Conditions for an energy difference from 2-RDM bounds: the valence electrons of hydrogen sulfide with its S–H3 bond stretched to 1.90 Å

Hydrogen sulfide (H₂S, SMILES S), with its S–H3 bond stretched from 1.33 to 1.90 Å. Bond lengths in Å: S–H2 1.33. We keep 8 electrons in 6 localized RHF/cc-pVDZ orbitals, and freeze the other 10. Filled in the mean field: 1 = σ(S–H2), 2 = s(S), 3 = σ(S–H3), 4 = p(S). Empty: 5 = σ*(S–H3), 6 = σ*(S–H2).

H = Σ h_pq E_pq + ½ Σ (pq|rs)(E_pq E_rs − δ_qr E_ps), where E_pq = a_p†a_q + b_p†b_q, and a and b annihilate up and down electrons. Our bounds are for this finite model, defined by these rounded integrals, with h_pq = h_qp, (pq|rs) = (qp|rs) = (rs|pq) and all others zero. Repulsion integrals under 10 were replaced by their mean field. All energies are in millihartree.
h11 = −3485, h22 = −3504, h33 = −2928, h44 = −3123, h55 = −2625, h66 = −2675, h12 = −246, h13 = −81, h15 = −37, h16 = −303, h23 = −164, h25 = −64, h26 = −99, h35 = −463, h36 = −59, h56 = 9
(11|11) = 641, (11|22) = 367, (11|33) = 324, (11|44) = 400, (11|55) = 321, (11|66) = 547, (22|22) = 571, (22|33) = 345, (22|44) = 460, (22|55) = 358, (22|66) = 383, (33|33) = 475, (33|44) = 342, (33|55) = 453, (33|66) = 313, (44|44) = 468, (44|55) = 340, (44|66) = 382, (55|55) = 471, (55|66) = 311, (66|66) = 527
(12|12) = 19, (13|13) = 14, (14|14) = 28, (15|15) = 14, (16|16) = 129, (23|23) = 33, (24|24) = 87, (25|25) = 46, (26|26) = 46, (34|34) = 17, (35|35) = 143, (36|36) = 11, (45|45) = 15, (46|46) = 20, (56|56) = 12
(11|12) = 36, (11|16) = −43, (11|26) = 68, (11|35) = 82, (11|36) = 19, (22|16) = 86, (22|25) = −15, (22|26) = −32, (22|35) = 110, (22|56) = −18, (33|13) = 18, (33|15) = 19, (33|16) = 46, (33|23) = 39, (33|25) = 44, (33|35) = −35, (33|36) = 11, (33|56) = 10, (44|12) = 21, (44|16) = 68, (44|23) = 12, (44|26) = 14, (44|35) = 89, (55|12) = 10, (55|13) = 10, (55|15) = 12, (55|16) = 49, (55|23) = 21, (55|25) = 30, (55|35) = −54, (66|12) = 16, (66|16) = −56, (66|26) = 43, (66|35) = 78, (66|36) = 13
(12|16) = 16, (12|26) = 25, (13|15) = 13, (13|25) = 10, (13|36) = 10, (13|56) = 10, (14|24) = 24, (14|46) = 20, (15|25) = 11, (15|36) = 10, (15|56) = 11, (16|26) = −14, (16|35) = 26, (23|25) = 37, (23|26) = −10, (24|34) = 12, (24|45) = 10, (24|46) = 18, (25|26) = −13, (34|45) = 15, (36|56) = 11

Let Δ be the energy of the lowest triplet with 8 electrons less that of the lowest singlet with 8, which is a spin gap within these orbitals. The difference of two lower bounds only estimates Δ. A rigorous window takes each lower bound against the other state's upper bound, so its width is the sum of the two gaps. Which conditions narrow it? The variational 2-RDM (two-electron reduced density matrix) lower bound, or bootstrap, is a semidefinite program. Its unknowns are the one- and two-body moments (expectation values), and it minimizes ⟨H⟩ under conditions that the true state meets. The moments that it finds, the minimizer, need not be those of any state. They can be taken real, and averaged over spin rotations and the changes of orbitals' signs that leave H unchanged. For an open shell, averaging over rotations makes the program smaller but the bound weaker. We start with the sum rules ⟨N⟩ = 8, ⟨E_pq N⟩ = 8⟨E_pq⟩ and ⟨S²⟩ = 0 for the singlet, or ⟨N⟩ = 8, ⟨E_pq N⟩ = 8⟨E_pq⟩ and ⟨S²⟩ = 2 for the triplet, and with ⟨O†O⟩ ≥ 0 for every O that removes two electrons (the P condition), adds two (Q) or moves one (G). At each step we try further conditions, going on to larger ones, up to a limit, if none gains much. We shortlist them by their results, and from that list keep for both states the cheapest that narrows the window at least nine tenths as much as the best. Where a cost differs between the states we give the larger.

For orbital 1, say, α1 = a1†a1, β1 = b1†b1, α1′ = 1 − α1, n1 = E11, m1 = 2 − n1, q1 = n1 − 1, S1 is its spin, and z1, s1 and d1 project on zero, single and double occupation. Numbers are computed in floating point unless they are called proved. Proved bounds are rounded outwards. Unproved energies and gains can be off by 1 in their last digit, as we round them so that they add up. Working uses the printed numbers, an expectation value given without working uses the unrounded moments, and a 0 may be a small number rounded.

The upper bounds come from trial states. Their main configurations are given as the number of electrons in each orbital, with their weights rounded down.
With 8 electrons, the lowest singlet eigenvector is at −15420.388, with 222200 93.2%, 220220 5.0%, 022202 0.84%, 211220 0.21%, 121211 0.13%, 112202 0.12%.
With 8 electrons, the lowest triplet eigenvector is at −15294.777, with 222110 85.6%, 221120 12.2%, 022112 0.78%, 212120 0.64%, 122111 0.17%, 021122 0.11%.
They put Δ at 125.611.

Step 1. P, Q and G leave gaps of 1.925 and 6.098. So the difference of the two lower bounds has an error of −4.173, and the window on Δ has width 8.023.

We look at the singlet. We show a few of the moments, rounded, in units of 10⁻⁴. We mostly pick ones that differ a lot from the trial state's, or that a test below depends on.
moment | meaning | trial state | minimizer
d6 | σ*(S–H2) doubly occupied | 113 | 127
m1n5 | holes in σ(S–H2) times electrons in σ*(S–H3) | 42 | 139
m3n6 | holes in σ(S–H3) times electrons in σ*(S–H2) | 40 | 133
n5n6 | electrons in σ*(S–H3) times electrons in σ*(S–H2) | 42 | 180
E61² | a pair from σ(S–H2) to σ*(S–H2) | −1884 | −1950
E31E65 | electrons from σ(S–H2) to σ(S–H3) and from σ*(S–H3) to σ*(S–H2) | −233 | −375
E51E63 | electrons from σ(S–H2) to σ*(S–H3) and from σ(S–H3) to σ*(S–H2) | −284 | −555
Against the trial state, the minimizer changes the terms of H that move no electrons by +2.40. Among the others, it saves most on moving two electrons from σ(S–H2) and σ(S–H3) to σ*(S–H3) and σ*(S–H2) (−1.32), then a pair from σ(S–H2) to σ*(S–H2) (−0.85), then a pair from s(S) to σ*(S–H2) (−0.61).
With K = n5 + n6 electrons excited, ⟨K(K − 1)⟩/⟨K⟩ would be 1 for double excitations alone. It is 1.03 in the trial state and 1.22 in the minimizer, whose excitations come in larger bunches.

To find the numbered tests, we scan thousands of simple inequalities at the minimizer, and pick a few that it breaks, favouring short ones with a large estimated gain.

Erdahl's T2 condition is ⟨O†O + OO†⟩ ≥ 0 for any sum O of products of a creator followed by two annihilators. The three-body terms cancel.
(1) This tests the amplitude for moving a pair from σ(S–H3) to σ*(S–H3) with the T2 operators u = b6†b1a6, v = b5†b3a6 and w = a3†a5a6, writing (u,v) for ⟨u†v + vu†⟩.
(u,u) = ⟨β1α6β6′ + β1′α6′β6⟩ = ⟨½ n6 − d6 − ⅔ S1·S6⟩ = ½(262) − 127 − ⅔(0) = 4
(v,v) = ⟨β3β5′α6 + β3′β5α6′⟩ = ⟨½ n6 + ¼ m3n5 − ¼ m3n6 − ¼ n5n6 − ⅓ S3·S5 − ⅓ S3·S6 + ⅓ S5·S6⟩ = ½(262) + ¼(2131) − ¼(133) − ¼(180) − ⅓(−3) − ⅓(1) + ⅓(−8) = 583.5
(w,w) = ⟨α3′α5α6 + α3α5′α6′⟩ = ⟨1 − ½ m3 − ½ n5 − ½ n6 + ¼ m3n5 + ¼ m3n6 + ¼ n5n6 − ⅓ S3·S5 − ⅓ S3·S6 + ⅓ S5·S6⟩ = 10000 − ½(1068) − ½(1145) − ½(262) + ¼(2131) + ¼(133) + ¼(180) − ⅓(−3) − ⅓(1) + ⅓(−8) = 9371.5
(u,v) = ⟨−b3†b6†b5b1⟩ = ⟨−⅙ E31E65 + ⅙ E61E35⟩ = −⅙(−375) + ⅙(193) ≈ 95
(u,w) = ⟨a5†b6†b1a3⟩ = ⟨⅙ E51E63 + ⅓ E61E53⟩ = ⅙(−555) + ⅓(−588) = −288.5
(v,w) = ⟨a5†b5†b3a3⟩ = ⟨½ E53²⟩ = ½(−4391) = −2195.5
For O = 18u − 6v − w, (O,O) = 324(4) + 36(583.5) + 9371.5 − 216(95) − 36(−288.5) + 12(−2195.5) = −4806.5, which is impossible. The trial state gives 1985.

We look at the triplet.
moment | meaning | trial state | minimizer
q4 | excess electrons in p(S) | 0 | 505
s4 | p(S) singly occupied | 10000 | 9494
m1n6 | holes in σ(S–H2) times electrons in σ*(S–H2) | 413 | 710
S4·S6 | spin correlation of p(S) and σ*(S–H2) | −7 | 91
E61² | a pair from σ(S–H2) to σ*(S–H2) | −1892 | −2426
Against the trial state, the minimizer changes the terms of H that move no electrons by +4.83. Among the others, it saves most on moving a pair from σ(S–H2) to σ*(S–H2) (−6.89), then a pair from σ(S–H3) to σ*(S–H3) (−2.81).

(2) The spin of p(S) can couple to σ*(S–H2) only while that holds one electron, and S4·S6 is −¾ in a singlet and ¼ in a triplet. So S4·S6 ≤ ¼ s6.
⟨¼ s6 − S4·S6⟩ = ¼(33) − 91 ≈ −83, which is impossible. The trial state gives 15.1. Mixing in 83/98.1 ≈ 85% of the trial state would repair it, so alone it can close at most that much of the gap.

(3) An odd number of electrons in σ(S–H2), σ*(S–H3) and σ*(S–H2) leaves a net spin. With Y = m1 + q5 − n6 and T = S1 − S5 + S6, Y + 2Tz is odd, so its square is at least 1, and averaging over rotations gives 3Y² + 4T² ≥ 3.
⟨Y²⟩ = ⟨1 + m1 + n6 + 2 z1 − s5 + 2 d6 + 2 m1q5 − 2 m1n6 − 2 q5n6⟩ = 10000 + 359 + 459 + 2(151) − 8405 + 2(213) + 2(22) − 2(710) − 2(138) = 1489
⟨T²⟩ = ⟨¾ s1 + ¾ s5 + ¾ s6 − 2 S1·S5 + 2 S1·S6 − 2 S5·S6⟩ = ¾(57) + ¾(8405) + ¾(33) − 2(76) + 2(0) − 2(60) ≈ 6099
⟨3Y² + 4T² − 3⟩ = 3(1489) + 4(6099) − 30000 = −1137, which is impossible. The trial state gives 465. So alone it can close at most 1137/1602 ≈ 71% of the gap.

T1 is like T2, but for products of three annihilators. T2′ extends T2 by letting each of its two squares add its own single annihilators, on any of the same orbitals, to O. Braces limit O to some orbitals. Three sets in braces give the orbitals for each of O's three factors. We can ask that a few orbitals have a positive reduced density matrix, with only the electron numbers and spins that the other orbitals can complete. Its higher moments are new unknowns, shared with any other condition on those orbitals.
A condition's cost is its number of Lagrange multipliers: one for an equation or inequality, and r(r + 1)/2 for each spin block with r rows, which makes 2034 for P, Q and G. Its gain is the rise in the bound when we add it and solve again.
To search for good orbitals for a type of condition, we estimate the gains of many choices for one state, solve with up to three of the most promising, and list the best for that state. Other candidates may just take the orbitals of a numbered test. In all we solve with 18 conditions, and list 10.
condition | cost | singlet's gain | triplet's gain | error | width
(2) alone | 1 | 0.000 | 0.454 | −3.719 | 7.569
(3) alone | 1 | 0.000 | 0.395 | −3.778 | 7.628
(1) with any coefficients | 6 | 0.340 | 0.000 | −4.513 | 7.683
density matrix of {4,6} | 15 | 0.003 | 0.492 | −3.684 | 7.528
T1 on {1,4,6} | 37 | 0.000 | 0.527 | −3.646 | 7.496
(3) for every choice of orbitals | 60 | 0.000 | 0.420 | −3.753 | 7.603
density matrix of {1,5,6} | 91 | 0.140 | 3.399 | −0.914 | 4.484
T2′ on {4,5}†{1,6}{1,6} | 139 | 0.000 | 1.920 | −2.253 | 6.103
T2 on {1,4,6} | 423 | 0.026 | 0.688 | −3.511 | 7.309
T2 on {1,5,6} | 423 | 0.024 | 0.861 | −3.336 | 7.138
We keep the density matrix of {1,5,6}, and the gaps become 1.785 and 2.699.

Step 2. The triplet has the larger gap.
moment | meaning | trial state | minimizer
q4 | excess electrons in p(S) | 0 | 134
s4 | p(S) singly occupied | 10000 | 9866
m1n6 | holes in σ(S–H2) times electrons in σ*(S–H2) | 413 | 484
S4·S6 | spin correlation of p(S) and σ*(S–H2) | −7 | 32
E61² | a pair from σ(S–H2) to σ*(S–H2) | −1892 | −1983

The negative eigenvalues of the whole T1 matrix, over spin orbitals, add up to −250 in those units, with most weight on products of the orbitals 146 (44%), 355 (11%), 246 (8%) and 166 (7%). Those of T2 add up to −1187, led by 6†46 (12%), 4†16 (8%), 1†14 (8%) and 2†16 (4%).

(4) This tests the amplitude for moving an electron from σ(S–H2) to s(S) with the T1 operators u = a1b4a6, v = a2b4a6 and w = a1b1a4.
(u,u) = ⟨α1β4α6 + α1′β4′α6′⟩ = ⟨¼ m1 + ¼ n6 − ¼ m1q4 − ¼ m1n6 + ¼ q4n6 − ⅓ S1·S4 + ⅓ S1·S6 − ⅓ S4·S6⟩ = 2
(v,v) = ⟨α2β4α6 + α2′β4′α6′⟩ = ⟨¼ m2 + ¼ n6 − ¼ m2q4 − ¼ m2n6 + ¼ q4n6 − ⅓ S2·S4 + ⅓ S2·S6 − ⅓ S4·S6⟩ = 72
(w,w) = ⟨α1β1α4 + α1′β1′α4′⟩ = ⟨½ − ½ m1 + ½ q4 + z1 − ½ m1q4⟩ = 5008
(u,v) = ⟨−a2†a1 + a2†a1β4 + a2†a1α6⟩ = ⟨−⅙ E21 + ⅓ E21q4 + ⅙ E21n6 + ⅙ E41E24 − ⅙ E61E26⟩ = 38
(u,w) = ⟨a6†b4†b1a4⟩ = ⟨⅙ E61 + ⅙ E61q4 + ⅓ E41E64⟩ = −238
(v,w) = 0
For O = 18u − 7v + w, (O,O) = 324(2) + 49(72) + 5008 − 252(38) + 36(−238) − 14(0) = −8960, which is impossible. The trial state gives 4160.

(5) This tests the amplitude for moving an electron from σ(S–H2) to σ*(S–H2) with the T2 operators u = b6†b4a6, v = a1†a4a6 and w = b6†b1a4.
(u,u) = ⟨β4α6β6′ + β4′α6′β6⟩ = ⟨½ n6 − d6 − ⅔ S4·S6⟩ = −5, which is already impossible
(v,v) = ⟨α1′α4α6 + α1α4′α6′⟩ = ⟨½ − ¼ m1 − ½ q4 − ¼ n6 + ¼ m1q4 + ¼ m1n6 + ¼ q4n6 − ⅓ S1·S4 − ⅓ S1·S6 + ⅓ S4·S6⟩ = 4943
(w,w) = ⟨β1α4β6′ + β1′α4′β6⟩ = ⟨½ − ¼ m1 + ½ q4 − ¼ n6 − ¼ m1q4 + ¼ m1n6 − ¼ q4n6 − ⅓ S1·S4 − ⅓ S1·S6 + ⅓ S4·S6⟩ = 5017
(u,v) = ⟨a4†b6†b4a1⟩ = ⟨⅙ E61 + ⅙ E61q4 + ⅓ E41E64⟩ = −238
(u,w) = ⟨a6†b4†b1a4⟩ = ⟨⅙ E61 + ⅙ E61q4 + ⅓ E41E64⟩ = −238
(v,w) = ⟨−a6†b6†b1a1⟩ = ⟨−½ E61²⟩ = 991
For O = 20u + v + w, (O,O) = 400(−5) + 4943 + 5017 + 40(−238) + 40(−238) + 2(991) = −9098, which is impossible. The trial state gives 5729. So alone it can close at most 9098/14827 ≈ 61% of the gap.

Doublet or quartet limits O to that spin.
We solve with 13 conditions, and list 9.
condition | cost | singlet's gain | triplet's gain | error | width
(5) alone | 1 | 0.000 | 0.122 | −0.792 | 4.362
(4) with any coefficients | 6 | 0.000 | 0.160 | −0.754 | 4.324
T1 on {1,4,6} | 37 | 0.000 | 0.164 | −0.750 | 4.320
T2 on {1,6}†{4}{1,6} | 46 | 0.000 | 0.259 | −0.655 | 4.225
density matrix of {1,4,6} | 91 | 0.027 | 0.942 | +0.001 | 3.515
T2′ on {1,6}†{4}{1,6} | 115 | 0.000 | 0.260 | −0.654 | 4.224
T1 on {1,2,4,6} | 220 | 0.233 | 0.292 | −0.855 | 3.959
quartet T2 on {1,2,3,5,6}†{1,5,6}{3,5,6} | 465 | 0.950 | 0.005 | −1.859 | 3.529
quartet T2 on {1,2,3}†{1,3,4,6}{2,3,4,6} | 465 | 0.078 | 0.030 | −0.962 | 4.376
We keep the density matrix of {1,4,6}, and the gaps become 1.758 and 1.757.

Step 3. The singlet has the larger gap.
moment | meaning | trial state | minimizer
m1m3 | holes in σ(S–H2) times holes in σ(S–H3) | 37 | 100
m3n6 | holes in σ(S–H3) times electrons in σ*(S–H2) | 40 | 127
n5n6 | electrons in σ*(S–H3) times electrons in σ*(S–H2) | 42 | 155
E31E65 | electrons from σ(S–H2) to σ(S–H3) and from σ*(S–H3) to σ*(S–H2) | −233 | −364
E51E63 | electrons from σ(S–H2) to σ*(S–H3) and from σ(S–H3) to σ*(S–H2) | −284 | −534
⟨K(K − 1)⟩/⟨K⟩ is 1.19, against 1.03 in the trial state.

(6) This tests the amplitude for moving two electrons from σ(S–H2) and σ*(S–H3) to σ(S–H3) and σ*(S–H2) with the T1 operators u = a3a5b6, v = a3b5a6 and w = a1a5b5.
(u,u) = ⟨α3α5β6 + α3′α5′β6′⟩ = ⟨½ m3 − ¼ m3n5 − ¼ m3n6 + ¼ n5n6 + ⅓ S3·S5 − ⅓ S3·S6 − ⅓ S5·S6⟩ = 10
(v,v) = ⟨α3β5α6 + α3′β5′α6′⟩ = ⟨½ m3 − ¼ m3n5 − ¼ m3n6 + ¼ n5n6 − ⅓ S3·S5 + ⅓ S3·S6 − ⅓ S5·S6⟩ = 12
(w,w) = ⟨α1α5β5 + α1′α5′β5′⟩ = ⟨½ m1 + d5 − ½ m1n5⟩ = 612
(u,v) = ⟨−a5†b6†b5a6⟩ = ⟨⅔ S5·S6⟩ = −6
(u,w) = ⟨a3†b6†b5a1⟩ = ⟨⅓ E31E65 + ⅙ E61E35⟩ = −90
(v,w) = ⟨−a3†a6†a5a1⟩ = ⟨−⅙ E31E65 + ⅙ E61E35⟩ = 93
For O = 3u − 3v + w, (O,O) = 9(10) + 9(12) + 612 − 18(−6) + 6(−90) − 6(93) = −180, which is impossible. The trial state gives 224.

(7) This tests the amplitude for moving two electrons from σ(S–H2) and σ*(S–H3) to σ(S–H3) and σ*(S–H2) with the T2 operators u = a1†a3a5, v = b1†b3a5 and w = b6†a5b5.
(u,u) = ⟨α1′α3α5 + α1α3′α5′⟩ = ⟨½ m3 − ¼ m1m3 + ¼ m1n5 − ¼ m3n5 − ⅓ S1·S3 − ⅓ S1·S5 + ⅓ S3·S5⟩ = 6
(v,v) = ⟨β1′β3α5 + β1β3′α5′⟩ = ⟨½ m3 − ¼ m1m3 + ¼ m1n5 − ¼ m3n5 − ⅓ S1·S3 + ⅓ S1·S5 − ⅓ S3·S5⟩ = 6
(w,w) = ⟨α5β5β6′ + α5′β5′β6⟩ = ⟨½ n6 + d5 − ½ n5n6⟩ = 607
(u,v) = ⟨a1†b3†b1a3⟩ = ⟨−⅔ S1·S3⟩ = 6
(u,w) = ⟨−a3†b6†b5a1⟩ = ⟨−⅓ E31E65 − ⅙ E61E35⟩ = 90
(v,w) = ⟨−b3†b6†b5b1⟩ = ⟨−⅙ E31E65 + ⅙ E61E35⟩ = 93
For O = 4u + 4v − w, (O,O) = 16(6) + 16(6) + 607 + 32(6) − 8(90) − 8(93) = −473, which is impossible. The trial state gives 252. So alone it can close at most 473/725 ≈ 65% of the gap.

We solve with 17 conditions, and list 8.
condition | cost | singlet's gain | triplet's gain | error | width
(7) alone | 1 | 0.163 | 0.000 | −0.162 | 3.352
(6) with any coefficients | 6 | 0.081 | 0.000 | −0.080 | 3.434
T2 on {1,6}†{5}{3,5} | 24 | 0.216 | 0.000 | −0.215 | 3.299
quartet T2 on {5,6}†{1,5,6}{3,5,6} | 78 | 0.391 | 0.000 | −0.390 | 3.124
T1 on {1,3,5,6} | 220 | 0.250 | 0.009 | −0.240 | 3.256
T1 on {1,2,3,6} | 220 | 0.087 | 0.144 | +0.058 | 3.284
T2 on {1,3,5} | 423 | 0.042 | 0.000 | −0.041 | 3.473
density matrix of {1,3,5,6} | 507 | 1.201 | 0.408 | −0.792 | 1.906
We keep the density matrix of {1,3,5,6}, and the gaps become 0.557 and 1.349. The window is narrower, but the two errors cancel less well than before.

Step 4. The triplet has the larger gap.
moment | meaning | trial state | minimizer
m2 | holes in s(S) | 101 | 127
q4 | excess electrons in p(S) | 0 | 66
s4 | p(S) singly occupied | 10000 | 9932
E62 | an electron from s(S) to σ*(S–H2) | 218 | 192
E61E53 | electrons from σ(S–H2) to σ*(S–H2) and from σ(S–H3) to σ*(S–H3) | −226 | −342

We solve with 19 conditions, and list 8.
condition | cost | singlet's gain | triplet's gain | error | width
density matrix of {2,3,5} | 91 | 0.013 | 0.144 | −0.661 | 1.749
T2 on {1,2,6}†{4}{1,2,4} | 141 | 0.000 | 0.011 | −0.781 | 1.895
T1 on {1,2,4,6} | 220 | 0.017 | 0.058 | −0.751 | 1.831
T1 on {1,2,5,6} | 220 | 0.000 | 0.142 | −0.650 | 1.764
quartet T2 on {1,2,3}†{1,3,4,6}{2,3,4,6} | 465 | 0.031 | 0.021 | −0.802 | 1.854
T2′ on {4,5,6} | 606 | 0.007 | 0.005 | −0.794 | 1.894
T1 on {1,2,3,5,6} | 875 | 0.199 | 0.527 | −0.464 | 1.180
quartet T2 on {1,2,3,4,6} | 1275 | 0.053 | 0.055 | −0.790 | 1.798
We keep T1 on {1,2,3,5,6}, and the gaps become 0.358 and 0.822.

Step 5. The triplet has the larger gap.
moment | meaning | trial state | minimizer
q4 | excess electrons in p(S) | 0 | 48
s4 | p(S) singly occupied | 10000 | 9950
m3q4 | holes in σ(S–H3) times excess electrons in p(S) | 0 | 36
E62 | an electron from s(S) to σ*(S–H2) | 218 | 200
E62² | a pair from s(S) to σ*(S–H2) | −559 | −641

We solve with 17 conditions, and list 8.
condition | cost | singlet's gain | triplet's gain | error | width
T2 on {1,2} | 39 | 0.000 | 0.000 | −0.464 | 1.180
T2′ on {2,4,5,6}†{4,6}{4,6} | 310 | 0.000 | 0.012 | −0.452 | 1.168
density matrix of {1,2,3,5} | 507 | 0.223 | 0.253 | −0.434 | 0.704
T1 on {1,2,4,5,6} | 875 | 0.003 | 0.062 | −0.405 | 1.115
density matrices of {1,2,3,5} and {1,2,3,6} | 1014 | 0.295 | 0.374 | −0.385 | 0.511
quartet T2 on {1,2,3,4,5} | 1275 | 0.067 | 0.006 | −0.525 | 1.107
all of T1 | 2695 | 0.065 | 0.080 | −0.449 | 1.035
T2′ on {1,2,5,6}†{1,4}{2,3,4,6} | 3034 | 0.000 | 0.155 | −0.309 | 1.025
We keep the density matrices of {1,2,3,5} and {1,2,3,6}, and the gaps become 0.063 and 0.448.

For comparison, P, Q and G would leave 0.652 and 1.669 with all of T1 at a cost of 2695, or 0.012 and 0.484 with all of T2′ at a cost of 30201.

For the member of the multiplet with Sz = S, which S₊ annihilates, instead of the average over rotations, P, Q and G alone would cost 5772 and leave an energy gap of 0.054 for the triplet.

For the conditions that we kept, the Lagrange multipliers write H as a constant plus terms with nonnegative expectation values (a sum-of-squares certificate, too long to print). Rounding them and the trial states, checking in exact arithmetic and rounding the result outwards proves −15420.452 ≤ E(singlet) ≤ −15420.388 and −15295.225 ≤ E(triplet) ≤ −15294.776.
So 125.163 ≤ Δ ≤ 125.676.